Exact dimer ground states of a spin-(½, ½, 3/2) chain with one dimer and a lone spin per cell

Each cell n ∈ ℤ has spins aₙ, bₙ and cₙ of lengths ½, ½ and 3/2 (ħ = 1), in that order. With Tₙ = aₙ + bₙ,

H = D + λV, D = Σₙ 0.5 Tₙ², V = Σₙ [bₙ·Tₙ₊₁ − cₙ·Tₙ + aₙ₊₁·Tₙ].

Singlets on these dimers have energy 0. Bracket the range −λ₋ ≤ λ ≤ λ₊ in which no state is lower.

Bounds are rounded outwards (lower ones down, upper ones up), but values after ≈ are rounded to the nearest. Percentages come from the printed bounds.

If C is a spin, or a sum of spins, outside a dimer of total spin T, and has length at most ℓ, then −r T²/2 ≤ C·T ≤ ℓ T²/2, with r = 1 for ℓ = ½ and ℓ + 1 otherwise, the triplet being the worst case. H ≥ 0 as long as each dimer's term in D pays for its terms in λV.

For λ > 0, the terms of V, grouped by dimer, obey (bₙ₋₁ + aₙ₊₁)·Tₙ − cₙ·Tₙ ≥ −(2 + 3/2) Tₙ²/2, so λ₊ ≥ 2/7. H is also the sum of the translates of

0.5 T₂² + λ[b₁·T₂ − c₂·T₂ + a₃·T₂],

which on b₁…a₃ first turns negative at |λ| = 0.3275 for total spin 0, 0.3275 for 1, 0.3275 for 2 and 0.3275 for 3 (and no sooner for any other), so λ₊ ≥ 0.327.

Any state with ⟨λV⟩ < 0 wins once |λ| > ⟨D⟩/|⟨V⟩|. Trial states that gained little or nothing are left out. As a product state that repeats every two cells, couple b₂ + a₄ (spin 1) with b₃ to total spin ½, pointing down, so that, for example, ⟨b₂·b₃⟩ = −1/2, ⟨bᶻ₂⟩ = −1/3 and ⟨bᶻ₃⟩ = 1/6; point a₁, c₁ up and c₂ down. Per cell this has ⟨D⟩ = 61/72 and ⟨V⟩ = −19/9, so λ₊ ≤ 61/152 ≈ 0.4013. The best state of a finite run, with singlets and unpolarized lone spins elsewhere, gives λ₊ ≤ 0.3920 on a₁…c₃ (total spin 5/2). Matrix-product states of bond dimension χ give λ₊ ≤ 0.9245/2.7423 ≤ 0.3372 (χ = 4), 0.8430/2.5447 ≤ 0.3313 (χ = 8) and 0.8327/2.5187 ≤ 0.3307 (χ = 16). Sharing each term among its copies in a cluster, equally or optimally, gives these lower bounds on λ₊:

best cluster tried of each length | equal shares | optimized | short of 0.3307 by | time
a₁…b₂ | 0.269 | 0.306 | 7.5% | 0.02 s
b₁…a₃ | 0.3275 | 0.3275 | 0.97% | 0.02 s
a₁…a₃ | 0.310 | 0.3275 | 0.97% | 0.05 s
b₁…c₃ | 0.310 | 0.3275 | 0.97% | 0.2 s
b₁…a₄ | 0.3275 | 0.3275 | 0.97% | 0.9 s
a₁…a₄ | 0.315 | 0.3280 | 0.82% | 7 s

So 0.328 ≤ λ₊ ≤ 0.3307. The lower bound comes from the row a₁…a₄, and the upper from the state with χ = 16, by separate certificates that are not printed.

For λ < 0, the terms of −V, grouped by dimer, obey cₙ·Tₙ − (bₙ₋₁ + aₙ₊₁)·Tₙ ≥ −(5/2 + 1) Tₙ²/2, so λ₋ ≥ 2/7. H is also the sum of the translates of

0.25 T₁² + 0.25 T₂² + λ[b₁·T₂ − 0.5 c₁·T₁ − 0.5 c₂·T₂ + a₂·T₁],

which on a₁…c₂ first turns negative at |λ| = 0.3333 for total spin 0, 0.3031 for 1, 0.3287 for 2 and 0.5454 for 3 (and no sooner for any other), so λ₋ ≥ 0.303.

As a product state that repeats every cell, couple c₁ with b₁ to total spin 1, pointing down, so that ⟨b₁·c₁⟩ = −5/4, ⟨cᶻ₁⟩ = −5/4 and ⟨bᶻ₁⟩ = 1/4; point a₁ up. Per cell this has ⟨D⟩ = 7/8 and ⟨V⟩ = 39/16, so λ₋ ≤ 14/39 ≈ 0.3590. Finite runs give λ₋ ≤ 0.3508 on a₁…c₂ (total spin 1), 0.3446 on a₁…b₃ (1) and 0.3368 on a₁…c₃ (3/2). Matrix-product states give λ₋ ≤ 0.9765/3.0172 ≤ 0.3237 (χ = 4), 0.9153/2.8626 ≤ 0.3198 (χ = 8) and 0.8703/2.7336 ≤ 0.3184 (χ = 16). Clusters give these lower bounds on λ₋:

best cluster tried of each length | equal shares | optimized | short of 0.3184 by | time
a₁…b₂ | 0.191 | 0.285 | 10% | 0.02 s
a₁…c₂ | 0.303 | 0.303 | 4.8% | 0.03 s
a₁…a₃ | 0.294 | 0.303 | 4.8% | 0.06 s
a₁…b₃ | 0.229 | 0.306 | 3.9% | 0.1 s
a₁…c₃ | 0.305 | 0.3097 | 2.7% | 1 s
a₁…a₄ | 0.300 | 0.3099 | 2.7% | 6 s

So 0.3099 ≤ λ₋ ≤ 0.3184. The lower bound comes from the row a₁…a₄, and the upper from the state with χ = 16, by separate certificates that are not printed.